Local-energy lower bounds in the Pᵉ sector of charges −2, −1, +4 with masses 1, 1, 3

Particles 1, 2 and 3 have charges −2, −1, +4 and masses 1, 1, 3, and move in continuous space. With ħ = 1,
H = p₁²/2 + p₂²/2 + p₃²/6 − 8/r₁ − 4/r₂ + 2/r₁₂,
where r₁ and r₂ are measured from particle 3 and p₃ = −p₁ − p₂.
The Pᵉ sector has L = 1 and even parity. It has no s orbitals, so its continuum starts at E∞ = −6, the 2p energy of the pair (1, 3), whose reduced mass is 0.75. Bound the bottom E₁ of its spectrum from below without knowing any higher level, with gaps relative to the binding energy B = E∞ − E₁.

Bounds and the final range are rounded outwards (lower ends down, upper ends up). Gaps come from the printed numbers.

Barta's inequality. Every function of the sector with L_z = 1 is A times a function of r₁, r₂, r₁₂, with wⱼ = xⱼ + iyⱼ and A = w₁z₂ − z₁w₂. Take φ = N exp(−S) with N = A, which needn't be normalizable. Writing ψ = φf gives ⟨H⟩ = ∫ |φ|² Σᵢ|∇ᵢf|²/(2mᵢ) + ⟨Hφ/φ⟩, so E₁ is at least the infimum of the local energy Hφ/φ = V + Σᵢ(ΔᵢS − |∇ᵢS|² + 2∇ᵢS·∇ᵢN/N)/(2mᵢ), as the kinetic energy annihilates N. The poles of the potential V cancel if S's slope in each distance is exactly that pair's reduced mass times its attraction, divided by 1 plus the order of N's zero where that pair meets, here 0.75 × 8/2, 0.75 × 4/2 and −0.5 × 2/2. That gives S₀ = 3r₁ + 1.5r₂ − 0.5r₁₂ and, with θᵢ the angle at particle i,
Hφ/φ = −7.75 + 1.5 cos θ₁ + 0.75 cos θ₂ − 1.5 cos θ₃.
This is least on a straight line, since a stationary triangle would need all three cosines' coefficients to share a strict sign. With particle 1, 2 or 3 in the middle it is −10, −8.5 or −4, so E₁ ≥ −10. Dropping the repulsion and p₃² gives −10, which is the same. From above, 140 Hylleraas terms give E₁ ≤ −6.44171, which sets the scale B ≈ 0.4417.

Cubic corrections. Take S = S₀ + P/(ℓ² + r₁² + r₂²) with ℓ = 0.7, where the cubic P leaves those slopes unchanged wherever two particles meet. Hφ/φ is concave in P, so the best P solves a convex problem. Its terms were dropped one at a time, always the one least missed on a sample of triangles. The table admits them in the reverse order, and gives the best bound so far:
term added | E₁ ≥ | gap/B
r₂(r₁² − r₁₂²) | −10 | 8.1
r₁² | −9.61 | 7.2
r₁³ | −9.53 | 7.0
[r₁r₂(r₁ + r₂ − r₁₂) + r₁₂(r₁² + r₂²)/2] | −8.24 | 4.1
r₁(r₂² − r₁₂²) | −7.61 | 2.6
r₁₂³ | −7.55 | 2.5
r₂³ | −7.158 | 1.6
r₂² | −6.914 | 1.1
r₁₂(r₁² − r₂²) | −6.909 | 1.1
r₁₂² | −6.886 | 1.0
With all the terms, ℓ = 1 gives −6.875, ℓ = 3 gives −7.092 and ℓ = 8 gives −7.94.

Certificates. Clearing denominators turns Hφ/φ − E into a polynomial of degree 11, and its Bernstein coefficients are checked to be nonnegative on boxes of size and shape that cover all triangles, however large. With P's coefficients rounded, which can cost a little,
P = 0.37r₁² − 0.64r₁³ − 0.43r₂(r₁² − r₁₂²) + 0.36[r₁r₂(r₁ + r₂ − r₁₂) + r₁₂(r₁² + r₂²)/2] proves E₁ ≥ −8.27;
P = 0.55r₁² − 0.83r₁³ − 0.33r₁(r₂² − r₁₂²) − 0.32r₂(r₁² − r₁₂²) + 0.4[r₁r₂(r₁ + r₂ − r₁₂) + r₁₂(r₁² + r₂²)/2] proves E₁ ≥ −7.61;
P = 1.17r₁² + 0.866r₂² − 0.844r₁³ − 0.457r₂³ − 0.164r₁₂³ − 0.35r₁(r₂² − r₁₂²) − 0.512r₂(r₁² − r₁₂²) + 0.397[r₁r₂(r₁ + r₂ − r₁₂) + r₁₂(r₁² + r₂²)/2] proves E₁ ≥ −6.932. On a few triangles, the local energy of S₀ compares as follows with that for the last P, whose three parts use the unrounded slopes:
r₁, r₂, r₁₂ | Hφ/φ for S₀ | S's three slopes | V | terms linear in S | quadratic term | Hφ/φ
0.2, 0.4, 0.4 | −7.09 | 3.39, 2.04, −0.284 | −45.00 | 56.58 | −10.38 | 1.20
0.2, 0.4, 0.6 | −4.00 | 3.45, 2.16, −0.267 | −46.67 | 59.74 | −7.12 | 5.95
0.2, 1, 0.8 | −10.00 | 3.08, 1.40, −0.0141 | −41.50000 | 44.43437 | −9.08863 | −6.15426
0.2, 1, 1.2 | −4.00 | 3.12, 1.48, 0.0329 | −42.33 | 45.47 | −6.58 | −3.44
0.4, 0.2, 0.2 | −8.50 | 3.50, 1.77, −0.376 | −30.00 | 39.26 | −11.81 | −2.55
0.4, 0.6, 0.8 | −5.69 | 3.21, 1.78, −0.0955 | −24.17 | 28.03 | −8.18 | −4.32
1, 0.4, 0.8 | −7.57 | 2.55, 1.61, −0.110 | −15.500 | 16.452 | −6.765 | −5.813
1.2, 1.6, 2 | −6.25 | 2.49, 1.21, 0.173 | −8.17 | 7.30 | −5.55 | −6.42

What holds the cubic bound down at ℓ = 0.7. The dual optimum (uncertified) is a distribution over the triangles where Hφ/φ is least. Each row merges nearby triangles and shows the heaviest:
weight | r₁, r₂, r₁₂
59% | 0.74, 1.38, 1.69
12% | infinitely large, as ≈ 0 : 1.00 : 1.00 (flat)
11% | infinitely large, as 1.00 : 1.00 : ≈ 0 (flat)
7% | infinitely large, as 0.11 : 0.89 : 1.00 (flat)
6% | 0.564, 0.631, 0.067 (flat)
3% | ≈ 0, 2.64, 2.64 (flat)
2% | all others

Higher degrees. Take S = S₀ + P/(ℓ² + r₁² + r₂²)ⁿ, with P of degree 2n + 1 and ℓ from a coarse scan:
n | coefficients | ℓ | E₁ ≥ | gap/B | seconds
1 | 10 | 1 | −6.875 | 0.98 | 2
2 | 40 | 1 | −6.479 | 0.084 | 10
3 | 98 | 0.9 | −6.4461 | 0.0099 | 90
So −6.4461 ≤ E₁ ≤ −6.44171. The binding energy lies between 0.44171 and 0.44610.